14 repelling beads joined by 17 springs into two beads bridged by strands of 1, 4, 4, 4 and 4 springs

Classical beads a to n move in three dimensions. Each of the springs ab, ae, bc, cd, ch, ck, cn, de, df, di, dl, fg, gh, ij, jk, lm, mn has the energy r²/2, and each of the 91 pairs of beads adds 1/r², r being their distance. Springs can cross. Enclose the lowest energy E₀.

Bounds are rounded outwards (lower ones down, upper ones up), the best c down, and energies in other dimensions up. Unless stated otherwise, gaps come from the printed bounds, and shares of the gap are rounded so that they add up.

For any w > 0, 1/r² ≥ m(w) − wr²/2 with m = √(2w), and equality at w = 2/r⁴. Giving each pair a weight w leaves Σ m(w) plus a quadratic form in the positions, with the matrix Ω = L − L(w), where L is the springs' graph Laplacian and L(w) that of the weights. So Ω ⪰ 0 proves E₀ ≥ Σ m(w).

Equal weights. The degrees are 2, 2, 5, 5, 2, 2, 2, 2, 2, 2, 2, 2, 2, 2, and det(λ − L) = λ(λ − 2)³(λ² − 4λ + 2)³(λ² − 8λ + 8)(λ² − 8λ + 14). Its lowest nonzero root, 0.5858, must cover the eigenvalue 14w of L(w), so w = 0.04184 (rounded down) and E₀ ≥ 26.32.

Paths. There are 17, 32, 36, 6 pairs at graph distances D = 1, 2, 3, 4. Try w = c/D⁴. By Cauchy–Schwarz a pair's r² is at most D times the sum of r² along a shortest path, so it loads each spring there by c/D³, shared equally among such paths. The loads, divided by c, are
cd: 1 + 8/8 + 12/27 = 2.4444
bc ch ck cn de df di dl: 1 + 5/8 + 9/27 + (3/2)/64 = 1.9818
ab ae fg gh ij jk lm mn: 1 + 2/8 + 3/27 + (3/2)/64 = 1.3845
Loads up to 1 keep Ω ⪰ 0, so c ≈ 0.4091. The unrounded c gives m ≈ 0.90453, 0.22613, 0.10050, 0.05653 and E₀ ≥ 26.57. Testing Ω directly allows c = 0.64, for 33.23.

Free weights. E is convex in the Gram matrix of the beads, so its minimum in 13 dimensions is easy to find, and its unrounded distances give the best w, here rounded down.
pairs | D | r | w | m | r in 3D
ab ae fg gh ij jk lm mn | 1 | 1.330 | 0.639 | 1.1305 | 1.34
bc ch ck cn de df di dl | 1 | 1.523 | 0.371 | 0.8614 | 1.54
cd | 1 | 1.631 | 0.282 | 0.7510 | 1.63
ac ad cg cj cm dg dj dm | 2 | 2.485 | 0.0524 | 0.3237 | 2.50
bd ce cf ci cl dh dk dn | 2 | 2.384 | 0.0618 | 0.3516 | 2.40
be fh ik ln | 2 | 2.063 | 0.11 | 0.4690 | 2.07
bh bk bn ef ei el fi fl hk hn il kn | 2 | 2.462 | 0.0544 | 0.3298 | 2.15–3.04
af ah ai ak al an bg bj bm eg ej em fj fm gi gk gl gn hj hm im jl jn km | 3 | 3.347 | 0.0159 | 0.1783 | 3.00–4.02
bf bi bl eh ek en fk fn hi hl in kl | 3 | 3.212 | 0.0187 | 0.1934 | 2.98–3.68
ag aj am gj gm jm | 4 | 3.833 | 0.00926 | 0.1361 | 3.35–4.73
Ω has the diagonal 0.494, 0.551, 2.777, 2.777, 0.551, 0.551, 0.494, 0.551, 0.551, 0.494, 0.551, 0.551, 0.494, 0.551, and exact elimination finds only the positive pivots 0.494, 0.287, 1.56, 2.56, 0.03, 0.336, 0.139, 0.007, 0.253, 0.105, 0.006, 0.009, 0.009. So E₀ ≥ 35.33. Weights of 14 digits (0.02 s) give 35.36, and with the best of 150 descents in 3D,
35.36 ≤ E₀ ≤ 35.85.

Relative to the upper bound, the gap is 27% with equal weights, 26% with paths, 7.3% with the best c and 1.4% with free weights. The relaxed optimum spans 4 dimensions (numerically), with Σx² = 13.4, 13.4, 13.4, 9.84 along its principal axes. The trial has Σx² = 20.5, 20.5, 9.89. Of the gap, from unrounded values, under 0.1% is the quadratic form Ω, and the tangents lose over 99.9%, led by the rows of bh (45.5%), af (35.2%) and bf (9.5%). The best energies found in 1D (78.29) and in 2D (39.78) obey the same bound.